The spinless Salpeter equation for a particle of mass 2 in a sum of two powers

In the continuum in three dimensions (ħ = c = 1), H = √(p² + 4) + V(r), with V = r + 15√r. Bound the lowest level E for ℓ = 0, 1 and 2. Gaps are relative to the kinetic energy, without the rest mass.

Bounds are rounded outwards (lower ones down, upper ones up). Gaps and other percentages come from the printed numbers.

Two local substitutes for the root give lower bounds. One is Herbst's inequality, which in the sector ℓ is |p| ≥ C/r with C = 2Γ(ℓ/2 + 1)²/Γ(ℓ/2 + ½)². It's applied after √(p² + 4) ≥ s|p| + 2√(1 − s²) for any s in [0, 1]. The other uses that the square root is operator monotone: for any φ(r), 4 + p² ≥ M = 4 + φ′ + (2ℓ + 2)φ/r − φ², so H ≥ V + √M if M ≥ 0. From above, the root lies below each tangent (4 + p² + μ²)/(2μ), which gives a Schrödinger operator, and Ritz's method can take it exactly in momentum space. All bounds are proved in interval arithmetic. Brackets show the gap to the best bound on the other side.

For ℓ = 0, where the kinetic energy is about 3.02 (uncertified):
- With C = 2/π and s = 0.89, V + 0.89C/r ≥ 9.687, with its minimum at r ≈ 0.17, and the mass adds about 0.912, so E ≥ 10.59 (78%).
- φ = 5/(1 + r) gives M = 4 + 10/(r(1 + r)) − 30/(1 + r)² and E ≥ 11.84 (36%), tightest at r ≈ 0.24.
- φ = 5.89/(1 + r) − 4.3e^(−5r) gives M = 4 + 11.78/(r(1 + r)) − 40.5821/(1 + r)² − 8.6e^(−5r)/r + 21.5e^(−5r) + 50.654e^(−5r)/(1 + r) − 18.49e^(−10r) and E ≥ 12.37 (19%), tightest at r ≈ 0.18.
- The best φ solves a Klein–Gordon problem: a validated node count shows 4 + p² ≥ max(12.67 − V, 0)², so E ≥ 12.67 (8.6%).
- The nonrelativistic tangent μ = 2 adds 2 to the level of p²/4 + V, at most 12.561, so E ≤ 14.57 (63%).
- The tangent μ = 5 adds 2.9 to the level of p²/10 + V, at most 10.398, so E ≤ 13.30 (21%).
- The radial function e^(−5.3r) has ⟨V⟩ ≈ 7.939 and ⟨p²⟩ = 28.09, so Jensen's inequality would put its kinetic term below 5.665. Its momentum density, ∝ p²/(p² + 28.09)⁴, gives about 5.035, so E ≤ 12.98 (10%).
- Polynomials of 4, 6 and 8 terms times e^(−8r) give E ≤ 12.9308, 12.9305 and 12.9305 (2.9 s).
So 12.67 ≤ E ≤ 12.9305, a gap of 8.6%. The last Ritz step gained under 0.1% of that.

For ℓ = 1, where the kinetic energy is about 3.87 (uncertified):
- With C = π/2 and s = 0.93, V + 0.93C/r ≥ 13.37, with its minimum at r ≈ 0.32, and the mass adds about 0.735, so E ≥ 14.10 (41%).
- φ = 7/(1 + r) gives M = 4 + 28/(r(1 + r)) − 56/(1 + r)² and E ≥ 14.91 (20%), tightest at r ≈ 0.37.
- φ = 0.5/(1 + r) + 25r e^(−2r) gives M = 4 + 2/(r(1 + r)) − 0.75/(1 + r)² + 125e^(−2r) − 50r e^(−2r) − 25r e^(−2r)/(1 + r) − 625r²e^(−4r) and E ≥ 15.44 (6.1%), tightest at r ≈ 0.45.
- The best φ gives E ≥ 15.56 (3.0%).
- The nonrelativistic tangent μ = 2 adds 2 to the level of p²/4 + V, at most 15.882, so E ≤ 17.89 (60%).
- The tangent μ = 5.9 adds about 3.289 to the level of p²/11.8 + V, at most 12.690, so E ≤ 15.98 (11%).
- The radial function r e^(−6.1r) has ⟨V⟩ ≈ 9.776 and ⟨p²⟩ = 37.21, so Jensen's inequality would put its kinetic term below 6.420. Its momentum density, ∝ p⁴/(p² + 37.21)⁶, gives about 5.936, so E ≤ 15.72 (4.1%).
- Polynomials of 4, 6 and 8 terms times r e^(−10r) give E ≤ 15.6791, 15.6775 and 15.6775 (3.0 s).
So 15.56 ≤ E ≤ 15.6775, a gap of 3.0%. The last Ritz step gained under 0.1% of that.

For ℓ = 2, where the kinetic energy is about 4.53 (uncertified):
- With C = 8/π and s = 0.95, V + 0.95C/r ≥ 15.887, with its minimum at r ≈ 0.44, and the mass adds about 0.624, so E ≥ 16.51 (27%).
- φ = 15/(2 + r) gives M = 4 + 90/(r(2 + r)) − 240/(2 + r)² and E ≥ 17.23 (11%), tightest at r ≈ 0.50.
- φ = 15.1/(2 + r) − 7e^(−5r) gives M = 4 + 90.6/(r(2 + r)) − 243.11/(2 + r)² − 42e^(−5r)/r + 35e^(−5r) + 211.4e^(−5r)/(2 + r) − 49e^(−10r) and E ≥ 17.44 (6.6%), tightest at r ≈ 0.48.
- The best φ gives E ≥ 17.669 (1.5%).
- The nonrelativistic tangent μ = 2 adds 2 to the level of p²/4 + V, at most 18.4551, so E ≤ 20.456 (62%).
- The tangent μ = 6.6 adds about 3.6030 to the level of p²/13.2 + V, at most 14.3908, so E ≤ 17.994 (7.2%).
- The radial function r² e^(−6.7r) has ⟨V⟩ ≈ 11.1721 and ⟨p²⟩ = 44.89, so Jensen's inequality would put its kinetic term below 6.9922. Its momentum density, ∝ p⁶/(p² + 44.89)⁸, gives about 6.5930, so E ≤ 17.766 (2.1%).
- Polynomials of 4, 6 and 8 terms times r² e^(−10r) give E ≤ 17.73754, 17.73680 and 17.73678 (3.0 s).
So 17.669 ≤ E ≤ 17.73678, a gap of 1.5%. The last Ritz step gained under 0.1% of that.

The step from ℓ = 0 to ℓ = 1 is therefore between 2.62 and 3.01.